A one-dimensional cluster ABC with contact forces

The real line holds one particle A of mass 5, one particle B of mass 1 and one particle C of mass 1. H = Σpᵢ²/2mᵢ + Σgᵢⱼδ(xᵢ − xⱼ) over three pairs (ħ = 1), where g(AB) = 1, g(AC) = −3 and g(BC) = −2. Is ABC stable, and where is the bottom E of its spectrum?

Decimal bounds, including those on the margin of stability, are rounded outwards (lower ones down, upper ones up). Percentages come from the printed bounds.

A pair of reduced mass μ has the cusp exp(−κ|x|), with κ = −μg: κ(AB) = −1 × 5/6 = −5/6, κ(AC) = 3 × 5/6 = 5/2 and κ(BC) = 2 × 1/2 = 1. So AC is bound at −½ × 5/2 × 3 = −15/4 and BC is bound at −½ × 1 × 2 = −1.

Hall–Post: the internal kinetic energy is the sum of the pairs' relative ones with weights (mᵢ + mⱼ)/7, and each weight divides that pair's energy. Dropping the AB repulsion leaves E ≥ −(15/4)/(6/7) − 1/(2/7) = −63/8 = −7.8750.

Barta: E is at least the least Hψ/ψ of any positive ψ. The product ψ of the three cusps cancels every δ, and decays in each gap at the rate a = Σκ of the pairs spanning it. With vᵢ = −∂ᵢ ln ψ/mᵢ, the three orderings up to reflection have
ordering | a | v | Hψ/ψ = −Σ½mv² | probability
ABC | 5/3, 7/2 | −1/3, −11/6, 7/2 | −5/18 − 121/72 − 49/8 = −97/12 | 1/32
ACB | 5/3, 1/6 | −1/3, 3/2, 1/6 | −5/18 − 9/8 − 1/72 = −17/12 | 21/32
BAC | 1/6, 7/2 | −1/6, −2/3, 7/2 | −1/72 − 10/9 − 49/8 = −29/4 | 5/16
The least value, in ABC, proves E ≥ −97/12 ≥ −8.0834. The probabilities go as 1/Πa, and averaging gives E ≤ −331/96 ≤ −3.4479.

The v need not be a gradient. Squaring ∂ᵢ + mᵢvᵢ proves E ≥ −max Σ½mv² whenever the separation speeds of two neighbours, before and after their exchange, add up to at least −2g: −2 for AB, 6 for AC and 4 for BC. The optimum rounds to this, with v reversed and negated in mirror images.
ordering | v | Σ½mv²
ABC | −0.1, −1.87, 2.4 | 4.65345
ACB | −0.73, 1.95, 1.68 | 4.6447
BAC | −0.28, −0.51, 2.81 | 4.6375
In BAC, for instance, BA has −0.23 − 1.77 = −2 with ABC and AC has 3.32 + 2.68 = 6 with BCA. Hence E ≥ −4.65345.

For an upper bound, let the rate in a gap depend freely on the two groups that it separates: a = 2.6 for A–BC, 0.76 for B–AC and 3.1 for C–AB.
ordering | probability | v | Σ½mv² | contacts Σga
ABC | 0.1176 | −0.52, −0.5, 3.1 | 5.606 | 2.6 − 6.2 = −3.6
ACB | 0.4799 | −0.52, 1.84, 0.76 | 2.658 | −7.8 − 1.52 = −9.32
BAC | 0.4025 | −0.76, −0.468, 3.1 | 5.641 | 0.76 − 9.3 = −8.54
The unrounded entries give E ≤ −4.1277, and sums of 3, 8 and 24 such functions give −4.2009, −4.2535 and −4.2608 (0.56 s).

Against E ≤ −4.2608, relative gaps are 85% for Hall–Post, 90% for Barta and 9.0% for the unrounded v, whose bound is −4.6437 (8 ms). Dropping the AB repulsion lowers that to −5.205. Uncertified, the optimum's multipliers (and the trial state) give probability 0.334 (0.438) to ACB, 0.431 (0.428) to BAC and 0.235 (0.134) to ABC, while ⟨δ⟩ is 0.24 (0.56) for AB, 2.43 (2.47) for AC and 1.12 (0.83) for BC.

Thresholds are −15/4 for B + AC, −1 for A + BC and 0 for C + AB. So ABC is stable, by at least 0.5108 and at most 0.8937, against B + AC.